Barta and Temple with polynomials for a linear-plus-quadratic potential in a ball

(a) A particle in the unit ball, with ψ = 0 on the boundary, has H = −∇² + V with V = 4r² − 2r (ħ²/2m = 1). E₀ is its lowest energy with angular momentum ℓ = 1. Enclose E₀.
(b) As in (a), with V = 8r² − 2r.
(c) As in (a), with V = 20r² − 2r.

Bounds are rounded outwards (lower ones down, upper ones up), the second level without V is rounded down, and energy variances are rounded up. Gaps and percentages come from the rounded numbers as printed.

(a) Writing ψ = rYf(r), with Y a spherical harmonic, makes f a radial function in 5 dimensions, with ∇²f = f″ + 4f′/r and weight r⁴.

If f > 0 inside, Barta's inequality gives E₀ ≥ inf U, where U = Hf/f.

For f = (1 − r)(1 − 2r/3) = 1 − 5r/3 + 2r²/3, Hf = 20/(3r) − 20/3 − 2r + 22r²/3 − 8r³ + 8r⁴/3, and
  r(3 − 2r)(U − 147/8) = 20 − 441r/8 + 123r²/4 + 16r³ − 8r⁴ = (r − 3/4)²[(1 − r)(4 + 8r) + 21/4] + 32(r − 87/128)² + 7/512 ≥ 0
so E₀ ≥ 147/8 = 18.375.

For f = (1 − r)(1 − r²/2) = 1 − r − r²/2 + r³/2, Hf = 4/r + 5 − 11r + 6r² − 3r³ − 3r⁴ + 2r⁵, and
  r(2 − r²)(U − 96/5) = 8 − 102r/5 − 4r² + 136r³/5 + 2r⁴ − 4r⁵ = (r − 1/2)²[r(1 − r)(6 + 4r) + 101r/5 + 39/320] + (1445/64)(r − 101/170)² ≥ 0
so E₀ ≥ 96/5 = 19.2.

Without V the second level of this sector is j² > 59, with j the second zero of the Bessel function of order 3/2. As
  V + 1/4 = 1/4 − 2r + 4r² = 4(r − 1/4)² ≥ 0
H's second level is E₁ ≥ 59 − 1/4 > 58 = ρ. If E₁ ≥ ρ, then (H − E₀)(H − ρ) ≥ 0, so a state of mean energy η < ρ and variance σ² gives Temple's bounds η − σ²/(ρ − η) ≤ E₀ ≤ η.

For f = 1 − 7r²/3 + 4r³/3, (H − 21)f = 7/3 − 26r + 53r² − 70r³/3 − 12r⁴ + 16r⁵/3. Averaging over the normalized measure, ⟨rⁿ⟩ = 5/(n + 5). Then
  ‖f‖² = ⟨1 − 14r²/3 + 8r³/3 + 49r⁴/9 − 56r⁵/9 + 16r⁶/9⟩ = 1 − 10/3 + 5/3 + 245/81 − 28/9 + 80/99 = 49/891
  (f, (H − 21)f) = ⟨7/3 − 26r + 428r²/9 + 364r³/9 − 511r⁴/3 + 1174r⁵/9 − 28r⁶/9 − 256r⁷/9 + 64r⁸/9⟩ = 7/3 − 65/3 + 2140/63 + 455/18 − 2555/27 + 587/9 − 140/99 − 320/27 + 320/117 = −1387/54054
  ‖(H − 21)f‖² = ⟨49/9 − 364r/3 + 2770r²/3 − 25784r³/9 + 11899r⁴/3 − 16420r⁵/9 − 9044r⁶/9 + 3376r⁷/3 − 944r⁸/9 − 128r⁹ + 256r¹⁰/9⟩ = 49/9 − 910/9 + 13850/21 − 16115/9 + 59495/27 − 8210/9 − 45220/99 + 4220/9 − 4720/117 − 320/7 + 256/27 = 1301/9009
so η = 21 + (−1387/54054)/(49/891) = 183117/8918 and σ² = (1301/9009)/(49/891) − (4161/8918)² < 2.41. Thus E₀ ≥ 183117/8918 − 2.41/(58 − 183117/8918) > 20.469.

So 20.469 ≤ E₀ ≤ 20.534, a gap of 0.32% of the kinetic energy (20.2). Numerically (uncertified) E₀ ≈ 20.5016. On the same scale the lower bounds 18.375, 19.200 and 20.469 miss it by 11%, 6.4% and 0.16%, and the upper by 0.16%.

(b) For f = (1 − r)(1 − 2r/3) = 1 − 5r/3 + 2r²/3, Hf = 20/(3r) − 20/3 − 2r + 34r²/3 − 44r³/3 + 16r⁴/3, and
  r(3 − 2r)(U − 161/8) = 20 − 483r/8 + 137r²/4 + 28r³ − 16r⁴ = (r − 5/8)²[(1 − r)(8 + 16r) + 208/5] + (9/10)(r − 5/6)² ≥ 0
so E₀ ≥ 161/8 = 20.125.

As
  V + 1/8 = 1/8 − 2r + 8r² = 8(r − 1/8)² ≥ 0
H's second level is E₁ ≥ 59 − 1/8 > 58 = ρ.

For f = 1 − r − r²/2 + r³/2, (H − 22)f = 4/r − 17 + 11r + 21r² − 18r³ − 5r⁴ + 4r⁵. Averaging over the normalized measure, ⟨rⁿ⟩ = 5/(n + 5). Then
  ‖f‖² = ⟨1 − 2r + 2r³ − 3r⁴/4 − r⁵/2 + r⁶/4⟩ = 1 − 5/3 + 5/4 − 5/12 − 1/4 + 5/44 = 1/33
  (f, (H − 22)f) = ⟨4/r − 21 + 26r + 41r²/2 − 53r³ + 8r⁴ + 57r⁵/2 − 21r⁶/2 − 9r⁷/2 + 2r⁸⟩ = 5 − 21 + 65/3 + 205/14 − 265/8 + 40/9 + 57/4 − 105/22 − 15/8 + 10/13 = 17/36036
  ‖(H − 22)f‖² = ⟨16/r² − 136/r + 377 − 206r − 737r² + 1034r³ + 247r⁴ − 1002r⁵ + 202r⁶ + 348r⁷ − 119r⁸ − 40r⁹ + 16r¹⁰⟩ = 80/3 − 170 + 377 − 515/3 − 3685/7 + 2585/4 + 1235/9 − 501 + 1010/11 + 145 − 595/13 − 100/7 + 16/3 = 5053/36036
so η = 22 + (17/36036)/(1/33) = 24041/1092 and σ² = (5053/36036)/(1/33) − (17/1092)² < 4.63. Thus E₀ ≥ 24041/1092 − 4.63/(58 − 24041/1092) > 21.886.

So 21.886 ≤ E₀ ≤ 22.016, a gap of 0.64% of the kinetic energy (20.2). Numerically (uncertified) E₀ ≈ 21.9720. On the same scale the lower bounds 20.125 and 21.886 miss it by 9.1% and 0.43%, and the upper by 0.22%.

(c) For f = (1 − r)(1 − 2r/3) = 1 − 5r/3 + 2r²/3, Hf = 20/(3r) − 20/3 − 2r + 70r²/3 − 104r³/3 + 40r⁴/3, and
  r(3 − 2r)(U − 143/6) = 20 − 143r/2 + 125r²/3 + 64r³ − 40r⁴ = (r − 1/2)²[(1 − r)(16 + 40r) + 437/8] + (121/24)(r − 15/22)² ≥ 0
so E₀ ≥ 143/6 > 23.83.

As
  V + 1/8 = 1/8 − 2r + 20r² = 8(r − 1/8)² + 12r² ≥ 0
H's second level is E₁ ≥ 59 − 1/8 > 58 = ρ.

For f = 1 − r − r²/2 + r³/2, (H − 26)f = 4/r − 21 + 15r + 35r² − 32r³ − 11r⁴ + 10r⁵. Averaging over the normalized measure, ⟨rⁿ⟩ = 5/(n + 5). Then
  ‖f‖² = ⟨1 − 2r + 2r³ − 3r⁴/4 − r⁵/2 + r⁶/4⟩ = 1 − 5/3 + 5/4 − 5/12 − 1/4 + 5/44 = 1/33
  (f, (H − 26)f) = ⟨4/r − 25 + 34r + 65r²/2 − 85r³ + 11r⁴ + 109r⁵/2 − 41r⁶/2 − 21r⁷/2 + 5r⁸⟩ = 5 − 25 + 85/3 + 325/14 − 425/8 + 55/9 + 109/4 − 205/22 − 35/8 + 25/13 = 491/36036
  ‖(H − 26)f‖² = ⟨16/r² − 168/r + 561 − 350r − 1501r² + 2306r³ + 807r⁴ − 2990r⁵ + 554r⁶ + 1404r⁷ − 519r⁸ − 220r⁹ + 100r¹⁰⟩ = 80/3 − 210 + 561 − 875/3 − 7505/7 + 5765/4 + 1345/3 − 1495 + 2770/11 + 585 − 2595/13 − 550/7 + 100/3 = 4867/12012
so η = 26 + (491/36036)/(1/33) = 28883/1092 and σ² = (4867/12012)/(1/33) − (491/1092)² < 13.2. Thus E₀ ≥ 28883/1092 − 13.2/(58 − 28883/1092) > 26.03.

So 26.03 ≤ E₀ ≤ 26.45, a gap of 2.0% of the kinetic energy (20.5). Numerically (uncertified) E₀ ≈ 26.228. On the same scale the lower bounds 23.83 and 26.03 miss it by 12% and 0.97%, and the upper by 1.1%.